Stark shift of propionitrile at 60 kV/cm

Treat propionitrile (SMILES CCC#N) as a rigid rotor with principal axes a, b and c, ignoring nuclear spin. Its calculated dipole (B3LYP/def2-SVPD) is 3.93 D along the a axis and 1.27 D along the b axis. With no angular momentum about the field, a state is a function of the field's direction n = (x, y, z) in the frame (a, b, c). In GHz, with its rounded rotational constants, a coupling of 0.5034 per D·kV/cm and L = −i n×∇ on the unit sphere,

H = 28.1 L_x² + 4.64 L_y² + 4.19 L_z² − 119x − 38y.

Bound its lowest eigenvalue E, and how well 60 kV/cm orients the dipole. All claims are about this model, not about experiment.

Bounds, including derived ones and any figure marked "at least", are rounded outwards (lower ones down, upper ones up), and the field term's minimum is rounded down. Gaps and percentages come from the printed bounds.

The field term alone gives E ≥ −124.920. To use the kinetic energy, take Barta's bound E ≥ min Hψ/ψ with ψ = exp(k·n). The linear part of this local energy is (8.83k_x − 119)x + (32.29k_y − 38)y, when k_z = 0, and the rest is −28.1(n×k)_x² − 4.64(n×k)_y² − 4.19(n×k)_z². Cancelling the linear part, with k ≈ (13.5, 1.18, 0), proves E ≥ −882, worse than before. The better choice k = (3.1, 0.6, 0) has

Hψ/ψ ≈ −91.627x − 18.626y − 1.508x² + 15.587xy − 40.266y² − 54.706z².

Add 54.71(x² + y² + z² − 1), which is zero, and complete the squares:

53.2(x + 0.1465y − 0.8611)² + 13.3(y − 0.1956)² + 0.0036z² − 94.67.

Done in exact fractions, this gives E ≥ −94.68.

From above, k = (3.5, 0.66, 0) has |⟨n⟩| = coth 2|k| − 1/(2|k|) = 0.8596183, with |k| = 3.561685, and energy (0.8596183/3.561685)(4.415·3.5² + 16.145·0.66² − 119·3.5 − 38·0.66). Hence E ≤ −91.825.

For a convergent ladder, keep the spherical harmonics up to J, and within the rest replace the field term by its minimum, about −124.920. That lowers H and leaves only shell J + 1 coupled; higher shells lie above 4.19(J + 2)(J + 3) − 124.920. At J = 0 the coupled levels solve E = −119²/[3(−116.1 − E)] − 38²/[3(−92.6 − E)], the rest of shell 1 lies at −92.2, and the bound is the least of all these.

J | lower | Ritz (upper) | gap/|E| | time
0 | −150 | 0 | 163% | 6 ms
1 | −136 | −67 | 75% | 5 ms
2 | −114 | −85 | 32% | 7 ms
3 | −95.1 | −90.8 | 4.7% | 7 ms
4 | −92.05 | −91.77 | 0.30% | 8 ms
5 | −91.900 | −91.886 | 0.015% | 9 ms
6 | −91.89426 | −91.89379 | 0.00051% | 10 ms
7 | −91.894096 | −91.894084 | 1.3×10⁻⁵% | 10 ms
8 | −91.894093 | −91.894092 | 1.1×10⁻⁶% | 20 ms

So the exponentials miss E by 3.0% from below and 0.075% from above, and the ladder passes them at J = 4 and J = 5. Second-order perturbation theory, −(119²/8.83 + 38²/32.29)/3 = −549, is too low by at least 450. Harmonic libration about the field, with quanta 32.35 and 41.25, gives half their sum less 124.920, or −88.12, too high by at least 3.7. Taken alone, the dipole along a gives [−88.837, −88.836] and the dipole along b gives [−12.191, −12.190]; their sum is too low by at least 9.1.

E is concave in the field, and its slope against the relative field is −√(119² + 38²)⟨cos⟩, for the angle between dipole and field. At 59.4 and 60.6 kV/cm it is at least −90.8275 and −92.96159, against at most −91.89409 midway. So (−90.8275 + 91.89409)/0.01 ≤ √(119² + 38²)⟨cos⟩ ≤ (−91.89409 + 92.96159)/0.01, and for propionitrile ⟨cos⟩ lies in [0.85381, 0.85455]. The last Ritz state has ⟨n⟩ = (0.845, 0.161, 0), uncertified, for a dipole along (0.953, 0.304, 0). The next eigenvalue of this H, 8.83 above E without a field, lies in [−44.22462, −44.22460] by the last row's matrices, which is 47.6694 to 47.6695 above it.

Gaps and ratios use the printed bounds unless stated. Intermediate decimals and uncertified values are each rounded from full precision. The comparisons with E use the table's best bounds, which are tighter than the worked exponentials'.